A parabolic quantum dot with Rashba coupling in a magnetic field

An electron in the continuum plane has H = ½π² + 1.125r² + ½(σ_xπ_y − σ_yπ_x), with π = p + 2(−y, x) for a field B = 4, Pauli matrices σ and ħ = m = e = 1. Enclose E, the lowest level with J = L_z + σ_z/2 = −1/2.

Bounds, including intermediate ones, are rounded outwards (lower ones down, upper ones up). Relative gaps and percentages come from the printed numbers.

The Fock–Darwin frequencies are Ω = √(2.25 + 4) = 2.5 and Ω ± B/2 = 4.5 and 0.5. With n₊ and n₋ circular quanta, L_z = n₊ − n₋ and the energy is 2.5 + 4.5n₊ + ½n₋. The coupling raises n₊ while turning ↑ to ↓, with the squared element (0.5·4.5)²(n₊ + 1)/2.5 = 2.025(n₊ + 1), and raises n₋ while turning ↓ to ↑, with 0.025(n₋ + 1). The sector is a chain with energies aᵢ and bonds bᵢ from i to i + 1:
i | n₊, n₋, spin | aᵢ | bᵢ²
0 | 0, 0, ↓ | 2.5 | 0.025
1 | 0, 1, ↑ | 3 | 2.025
2 | 1, 1, ↓ | 7.5 | 0.05
3 | 1, 2, ↑ | 8 | 4.05
4 | 2, 2, ↓ | 12.5 | 0.075
5 | 2, 3, ↑ | 13 | 6.075
6 | 3, 3, ↓ | 17.5 | 0.1

Read as a gauge field, the coupling costs 0.25, and the diamagnetic inequality gives H ≥ 1.5 − 0.25 = 1.25. Completing a square on each mode instead leaves 2.5 − 0.45 for ↑ and 2.5 − 0.05 for ↓, so H ≥ 2.05.

Cutting the chain gives upper bounds. For lower bounds, Cauchy–Schwarz trades each bond b of the tail for shifts −w and −b²/w of its two sites. If the tail then stays above ε, there are at most as many levels below ε as negative pivots dᵢ = aᵢ − ε − bᵢ²/dᵢ₊₁.

Keep 3 sites, with w alternating between 0.0099 and 0.41 from b₂ on. Site 3 becomes 8 − 0.41 − 0.05/0.0099 ≥ 2.53949, and site 4 becomes 12.5 − 0.0099 − 4.05/0.41 ≥ 2.61205. Every two sites these rise by 2.5 and 0.061. At ε = 2.38531:
  d₂ = 5.11469 − 0.0099 ≈ 5.10479
  d₁ = 0.61469 − 2.025/5.10479 ≈ 0.218004
  d₀ = 0.11469 − 0.025/0.218004 ≈ 0.000013
With no negative pivots, E ≥ 2.38531. The plain cut at ε = 2.38558 has
  d₂ = 5.11442
  d₁ = 0.61442 − 2.025/5.11442 ≈ 0.2184807
  d₀ = 0.11442 − 0.025/0.2184807 ≈ −0.0000066
With one negative pivot, E ≤ 2.38558.

Keep 5 sites, with w alternating between 0.0074 and 0.41 from b₄ on. Site 5 becomes 13 − 0.41 − 0.075/0.0074 ≥ 2.454864864, and site 6 becomes 17.5 − 0.0074 − 6.075/0.41 ≥ 2.675526829. Every two sites these rise by 1.6 and 0.061. At ε = 2.385326440:
  d₄ = 10.11467356 − 0.0074 ≈ 10.10727
  d₃ = 5.61467356 − 4.05/10.10727 ≈ 5.213972
  d₂ = 5.11467356 − 0.05/5.213972 ≈ 5.105083942
  d₁ = 0.61467356 − 2.025/5.105083942 ≈ 0.21801015093
  d₀ = 0.11467356 − 0.025/0.21801015093 ≈ 0.00000000057
With no negative pivots, E ≥ 2.385326440. The plain cut at ε = 2.385326455 has
  d₄ = 10.114673545
  d₃ = 5.614673545 − 4.05/10.1146735 ≈ 5.21426517
  d₂ = 5.114673545 − 0.05/5.21426517 ≈ 5.1050844661
  d₁ = 0.614673545 − 2.025/5.1050844661 ≈ 0.21801017666
  d₀ = 0.114673545 − 0.025/0.21801017666 ≈ −0.00000000090
With one negative pivot, E ≤ 2.385326455.

In exact arithmetic, with gaps relative to the oscillator energy 2.5:
sites | first w | lower | upper | relative gap | seconds
1 | 0.12 | 2.37 | 2.51 | 0.056 | 0.03
2 | 0.41 | 2.380 | 2.455 | 0.030 | 0.04
3 | 0.0099 | 2.38531 | 2.38558 | 1.1e-4 | 0.04
4 | 0.41 | 2.385325 | 2.385345 | 8.0e-6 | 0.04
5 | 0.0074 | 2.385326440 | 2.385326455 | 6.0e-9 | 0.05

The eigenstate's weights on sites 0 to 4 are about 0.6381, 0.3357, 0.0261, 4.8e-5 and 1.9e-6 (uncertified). The unrounded weights of all sites give ⟨σ_z⟩ ≈ −0.329. Second-order perturbation theory from site 0 gives 2.5 − 0.025/0.5 ≈ 2.4500, which is above the best upper bound by 2.6% of 2.5.

The lowest level at six values of J:
J | without the coupling | lower | upper
3/2 | 7 | 6.23069 | 6.23070
1/2 | 2.5 | 2.08737 | 2.08738
−1/2 | 2.5 | 2.38532 | 2.38533
−3/2 | 3 | 2.82385 | 2.82386
−5/2 | 3.5 | 3.27605 | 3.27606
−7/2 | 4 | 3.73552 | 3.73553
Of these, J = 1/2 is the lowest. Any other J has n₊ ≥ 2 or n₋ ≥ 4, so its quanta carry at least 2. Completing squares with a share 0.45 of that energy absorbs the coupling, and leaves at least 2.5 + 0.55·2 + min(−0.45/0.45, −0.05/0.45) ≥ 2.600, so J = 1/2 is the ground state.